The low levels of NeH₈¹⁷⁺ as a centred square antiprism

Nucleus 1 (charge 10) is at (0,0,0); nuclei 2–5 (charge 1) are at height z = 1.2, 1.6 from the z axis, at azimuths 0°, 90°, 180° and 270°; nuclei 6–9 (charge 1) are at height z = −1.2, 1.6 from the z axis, at azimuths 45°, 135°, 225° and 315°. They are held fixed. An electron in ℝ³, at distances r₁, …, r₉ from them, has H = −½Δ − 10/r₁ − 1/r₂ − … − 1/r₉ in atomic units. Which levels lie below −8, and in what order?

Bounds are rounded outwards (lower ones down, upper ones up). Gaps come from the printed bounds.

The point group D₄d makes the sites within {2–9} equivalent. Its 7 symmetry sectors are named here by a function that belongs to each, about the centroid, (s) being the invariant one and φ the azimuth; (x,y), (xy) and (xz) are 2-fold. The second level of (s) is called 2(s). One s orbital on each of the 9 sites spans 2×(s), (x,y), (z), (xy) and (xz), and the 27 p orbitals span 2×(s), 4×(x,y), 3×(z), 3×(xy), 3×(xz), (sin 4φ) and (z sin 4φ).

Charge 10 alone has shells at −50, −25/2 and −50/9, and the others add −4.00 at its site. First-order perturbation theory within each shell is uncertified, and its states needn't resemble the true ones. Matched to each sector's levels by rank, it puts 1(s) near −54.00, 1(z) near −16.50, 2(s) near −16.50, 1(x,y) near −16.50, 1(xz) near −9.597, 2(z) near −9.559, 3(s) near −9.535, 1(xy) near −9.523, 2(x,y) near −9.519 and 4(s) near −9.482.

By Birman–Schwinger, the levels below −(4)²/2 are as many as the eigenvalues above 4 of Σ ZᵢPᵢₙ/n, where Zᵢ is site i's charge and Pᵢₙ projects on its shell n of Sturmians (hydrogen orbitals with exponent 4) in the inner product of −½Δ + 8. Past shell N, replacing 1/n by 0 can only lower that count, and by 1/(N+1) only raise it. The larger count is finite once 18/(N+1) < 4, from N = 4 on. Interval arithmetic gives these numbers of levels in each sector, and of states in all:
N | (s) | (x,y) | (z) | (xy) | (xz) | others | states | time
2 | ≥2 | ≥1 | ≥1 | ≥0 | ≥0 | ≥0 | ≥5 | 10 ms
3 | ≥2 | ≥1 | ≥1 | ≥0 | ≥0 | ≥0 | ≥5 | 10 ms
4 | 2–7 | 1–5 | 1–5 | 0–4 | 0–4 | 0 | 5–38 | 30 ms
6 | 3–4 | 2 | 2 | 0–1 | 0–1 | 0 | 9–14 | 60 ms
8 | 4 | 2 | 2 | 1 | 1 | 0 | 14 | 0.2 s
So exactly 14 states, not counting spin, lie below −8.

Moving the exponent from 4 until a count changes encloses each level E.
level | N=4 (0.1 s) | N=8 (0.5 s) | N=13 (5.7 s) | functions | last gap/(−E)
1(s) | [−67.3, −49.9] | [−59.3, −50.0] | [−56.1, −51.4] | 533 | 9%
2(s) | [−21.8, −12.9] | [−18.1, −15.6] | [−17.3, −15.9] | 533 | 9%
3(s) | [−12.5, −7.1] | [−10.3, −9.1] | [−9.92, −9.43] | 533 | 5%
4(s) | [−12.3, −6.7] | [−9.74, −8.77] | [−9.53, −9.33] | 533 | 2%
1(x,y) | [−21.8, −12.6] | [−17.6, −14.5] | [−16.73, −16.02] | 921 | 4%
2(x,y) | [−12.4, −7.0] | [−10.2, −8.6] | [−9.72, −9.27] | 921 | 5%
1(z) | [−21.8, −12.6] | [−17.7, −14.5] | [−16.74, −16.03] | 529 | 4%
2(z) | [−12.4, −7.1] | [−10.3, −8.6] | [−9.76, −9.31] | 529 | 5%
1(xy) | [−12.3, −6.6] | [−9.76, −8.82] | [−9.556, −9.457] | 919 | 1%
1(xz) | [−12.3, −6.6] | [−9.83, −8.90] | [−9.630, −9.537] | 920 | 1%
Of 37 pairs of levels in different sectors, these columns order 20, 20 and 21. N = 13 proves 1(s) < (2(s), 1(z), 1(x,y), not fully ordered) < (3(s), 2(z), 2(x,y), 1(xz), 1(xy), 4(s), not fully ordered).

The counts are also what Lehmann's method needs. If (H−λ)(H+8) is negative on the span of m independent trial functions of a sector, the top m of its counted levels lie above λ. With Ritz's upper bounds, even-tempered s, p, d and f Gaussians of that symmetry give
1(s) in [−54.0015, −53.9999], 2(s) in [−16.5017, −16.4998], 3(s) in [−9.5656, −9.5599] and 4(s) in [−9.4966, −9.4925] (150 functions, 22 s);
1(x,y) in [−16.49838, −16.49752] and 2(x,y) in [−9.5472, −9.5421] (171 functions, 99 s);
1(z) in [−16.50557, −16.50471] and 2(z) in [−9.5866, −9.5807] (126 functions, 22 s);
1(xy) in [−9.5353, −9.5323] (165 functions, 86 s);
1(xz) in [−9.6097, −9.6077] (165 functions, 87 s).
Taking the better of each pair of bounds, 1(s) < 1(z) < 2(s) < 1(x,y) < 1(xz) < 2(z) < 3(s) < 2(x,y) < 1(xy) < 4(s).

The first excitation, to 1(z), costs between 37.4 and 37.5. The first-order estimate wrongly puts 1(xy) below 2(x,y).

With all lengths times 0.5, N = 13 gives 1(s) in [−58.8, −56.9], 1(z) in [−20.56, −20.44], 2(s) in [−20.78, −20.11], 1(x,y) in [−20.50, −20.38], 1(xz) in [−13.290, −13.276], 2(z) in [−12.53, −12.38], 3(s) in [−12.646, −12.624], 2(x,y) in [−12.43, −12.28], 1(xy) in [−12.903, −12.890] and 4(s) in [−12.34, −11.76]. So on the way 2(z) crosses 3(s), 2(z) crosses 1(xy), 3(s) crosses 1(xy) and 2(x,y) crosses 1(xy).